Consistent marginals for the spin-(½, 1, ½, ½) Heisenberg chain with bond pattern J, J, J′, J′

Each cell n ∈ ℤ has spins aₙ, bₙ, cₙ and dₙ of lengths ½, 1, ½ and ½ (ħ = 1), and

H = Σₙ [aₙ·bₙ + bₙ·cₙ − 2 (cₙ·dₙ + dₙ·aₙ₊₁)].

Bound the ground-state energy per cell, e, by requiring a cluster's density matrix to look translation invariant.

Gaps and percentages come from the printed, rounded numbers, unless stated otherwise.

On the consecutive sites b₁, c₁, d₁, a₂, b₂, c₂, d₂ (written b₁…d₂), sharing each term equally among its copies gives

K = a₂·b₂ + (1/2) (b₁·c₁ + b₂·c₂) − c₁·d₁ − c₂·d₂ − 2 d₁·a₂,

whose translates add up to H. The lowest sectors of K begin at −2.69981 for total spin ½ (19 multiplets), −2.581 for 3/2 (24) and −2.030 for 5/2 (16). So e ≥ −2.6999 (bounds are verified and rounded outwards). Averaged over translations, the true state has the same reduced density matrix (marginal) on b₁c₁d₁ and b₂c₂d₂, and minimizing ⟨K⟩ under that condition raises the bound to −2.6384. To see what matters, each row below requires one more operator to have the same mean on all its copies in the cluster. Each was picked for its gain and simplicity, from up to 13 tried at that step.

operator | copies' means in the previous optimal density matrix | e ≥ | part of the full gain so far | lost if only this row is dropped (from unrounded values)
{cₙ·bₙ, bₙ·dₙ} (anticommutator) | 1.50, 0.51 | −2.6511 | 79% | 1%
bₙ·cₙ | −0.93, −0.83 | −2.6422 | 94% | 0.4%
bₙ·dₙ | −0.562, −0.536 | −2.6409 | 96% | 6%
cₙ·dₙ | 0.217, 0.220 | −2.6384 | 100% | 4%

The multipliers of these conditions add terms that cancel between translates. Rounded, they give the certificate

K′ = a₂·b₂ + 0.46 b₁·c₁ + 0.54 b₂·c₂ − 2.4 c₁·d₁ + 0.4 c₂·d₂ − 2 d₁·a₂ − 0.04 {c₁·b₁, b₁·d₁} + 0.04 {c₂·b₂, b₂·d₂} − 0.4 b₁·d₁ + 0.4 b₂·d₂.

The lowest sectors of K′ begin at −2.6390 for total spin ½, −2.636 for 3/2 and −2.465 for 5/2. So e ≥ −2.6390. The last row's −2.6384 uses the multipliers before rounding, in a separate certificate.

Matrix-product states of bond dimension χ give e ≤ −2.587 (χ = 2), −2.6189 (χ = 4), −2.6201 (χ = 8) and −2.6202 (χ = 16 to 32). The best product state found has −2.0000, so the correlation energy is about 0.6202. The table's three lower bounds impose no condition, equal means for the terms of H, and equal marginals. The gap from the third to −2.6202 is given relative to the correlation energy.

best cluster tried of each length | states | no condition | terms of H | marginals | gap | time
d₁…d₂ | 48 | −2.651 | −2.651 | −2.651 | 5.0% | 0.04 s
c₁…d₂ | 96 | −2.674 | −2.651 | −2.651 | 5.0% | 0.06 s
b₁…d₂ | 288 | −2.6999 | −2.651 | −2.6384 | 2.9% | 0.1 s
b₁…a₃ | 576 | −2.739 | −2.650 | −2.631 | 1.7% | 0.2 s
a₁…a₃ | 1152 | −2.6999 | −2.644 | −2.6252 | 0.81% | 0.3 s
c₁…d₃ | 2304 | −2.654 | −2.633 | −2.6238 | 0.58% | 1 s
c₁…a₄ | 4608 | −2.677 | −2.633 | −2.6223 | 0.34% | 5 s

Hence −2.6223 ≤ e ≤ −2.6202. The lower bound comes from the marginals on c₁…a₄, by a separate certificate that is not printed. On c₁…a₄, operators outside H close 84% of the gap left at −2.633.

uncertified mean | optimum on 7 spins | on 11 | trial state
aₙ·bₙ | −0.876 | −0.886 | −0.887
bₙ·cₙ | −0.889 | −0.886 | −0.887
cₙ·dₙ | 0.218 | 0.213 | 0.211
dₙ·aₙ₊₁ | 0.219 | 0.213 | 0.211
{cₙ·bₙ, bₙ·dₙ} | 0.732 | 0.646 | 0.633
bₙ·dₙ | −0.551 | −0.510 | −0.504

With coefficient g on O = cₙ·dₙ + dₙ·aₙ₊₁, equal marginals within c₁…a₄ and freshly optimized trial states with χ ≤ 16 give:

g | e ≥ | e ≤ | product state | gap | ⟨O⟩ at the optimum | in the trial state
−0.5 | −2.072529 | −2.072497 | −1.250000 | 0.0039% | 0.252 | 0.252
−1 | −2.22697 | −2.22663 | −1.50000 | 0.047% | 0.352 | 0.351
−2 | −2.6223 | −2.6202 | −2.0000 | 0.34% | 0.425 | 0.423
−3 | −3.0631 | −3.0586 | −2.5000 | 0.81% | 0.453 | 0.451
−4 | −3.5241 | −3.5172 | −3.0000 | 1.3% | 0.467 | 0.465